5 particles with the inverse-cube repulsion 1/r³ in a periodic 2D cell

5 identical classical particles lie in a periodic cell of area 5, which is a rhombus with cos γ = 1/4. They and their images interact by v(r) = 1/r³. Enclose e₀, the least value of the energy per particle e.

Bounds, including those on the frustration, are rounded outwards (lower ones down, upper ones up). Gaps come from the printed bounds.

The edges are 2.272, 2.272, and the wave exp(2πik·x) with indices (n₁ n₂) has k² = q/9.682, where q = 2n₁² + 2n₂² − n₁n₂. Take Ewald's split v = s + w with s = ∫ exp(−τr²) τ^(1/2) dτ/Γ(3/2) over τ > π, and let a hat denote the Fourier transform. Then e = b + ½ Σ s(r) + ½ Σ m ŵ(k). The first sum is over a particle's partners and images, averaged over particles, and the second over k ≠ 0, with m = |Σ exp(2πik·x)|²/25. The constant is b = [ŵ(0) − w(0)]/2 = 4.18879. Both sums are nonnegative, so e₀ ≥ 4.188.

A Bravais lattice fits if its reciprocal basis has integer indices with determinant ±5. The best found are:
basis | q | first three r (partners) | ½ Σ s | ½ Σ m ŵ | e, at most
(1 2) (2 −1) | 8, 12 | 0.909 (2), 1.113 (2), 1.325 (2) | 0.2530 | 0.1517 | 4.5935
(1 −1) (2 3) | 5, 20 | 0.719 (2), 1.437 (6), 1.76 (4) | 0.963 | 0.452 | 5.61
(1 1) (3 −2) | 3, 32 | 0.557 (2), 1.113 (2), 1.67 (2) | 3.420 | 1.192 | 8.81
(1 0) (1 5) | 2, 47 | 0.454 (2), 0.909 (2), 1.363 (2) | 7.99 | 2.12 | 14.30
The best of 304 numerical descents is lower by 0.0067. Its fractional coordinates are about (0 0), (0.16 0.35), (0.37 0.7), (0.58 0.18), (0.79 0.65). A particle's nearest partners average 0.4 at 0.92, 1.6 at 0.94, 0.4 at 0.96, 0.8 at 1.04, 0.8 at 1.18 and 0.8 at 1.27, and its verified energy gives e₀ ≤ 4.5868.

Following Delsarte and Yudin, move a function g(x) = Σ g_k cos(2πk·x)/5 from the first sum to the second. Both stay nonnegative if g lies below s summed over images and g_k ≥ −ŵ(k), and the bound rises by [g₀ − g(0)]/2. Linear programs find g, and Taylor bounds on boxes prove the inequality. Gaps are relative to the 0.398 between b and the upper bound. Unused waves have g_k = 0, so their ½ Σ m ŵ is dropped, which is listed for the best trial on the same scale. The relaxed (dual) optimum can give an unused wave an impossible m ≤ −0.002, and the first with k² < 5.5 is named.
q up to | waves | lower bound | gap | dropped | violated | seconds
3 | 6 | 4.325 | 66% | 38% | m(1 −1) = −0.33 | 0.1
5 | 8 | 4.385 | 51% | 35% | m(3 1) = −0.020 | 0.1
8 | 16 | 4.464 | 31% | 8.5% | m(2 −2) = −0.49 | 0.1
20 | 36 | 4.5172 | 17% | under 0.1% | m(3 −1) = −0.13 | 0.2
32 | 58 | 4.5238 | 16% | under 0.1% | m(4 −2) = −0.032 | 0.1
48 | 82 | 4.5238 | 16% | under 0.1% | m(5 3) = −0.060 | 0.1
So 4.5238 ≤ e₀ ≤ 4.5868.

Some waves of the best certificate, with m averaged over those related by symmetry (uncertified; 0 means zero within the solvers' tolerance):
indices | number | q | k | ŵ | ŵ + g_k | m, relaxed | m, trial
(1 0) | 4 | 2 | 0.454 | 2.00 | 2.31 | 0 | 0.0011
(1 1) | 2 | 3 | 0.557 | 1.17 | 1.29 | 0 | 0.0016
(1 −1) | 2 | 5 | 0.719 | 0.448 | 0.387 | 0 | 0.027
(2 0) | 4 | 8 | 0.909 | 0.123 | 0 | 0.19 | 0.059
(2 1) | 4 | 8 | 0.909 | 0.123 | 0 | 0.17 | 0.36
(2 −1) | 4 | 12 | 1.113 | 0.0247 | 0 | 0.50 | 0.50
(2 2) | 2 | 12 | 1.113 | 0.0247 | 0 | 0.73 | 0.20
(3 1) | 4 | 17 | 1.325 | 0.00370 | 0 | 0.12 | 0.41
(3 0) | 4 | 18 | 1.363 | 0.00255 | 0 | 0.38 | 0.15
(3 −1) | 4 | 23 | 1.541 | 0.000409 | 0.027 | 0 | 0.24
Over all waves, and from unrounded values, the trial's ½ Σ (ŵ + g_k) m is 58% of the gap, with 20% from (3 −1), and its pairs' s − g is the rest.

The infinite triangular crystal has e = 4.4464. This cell provably frustrates it, by between 0.077 and 0.15 per particle.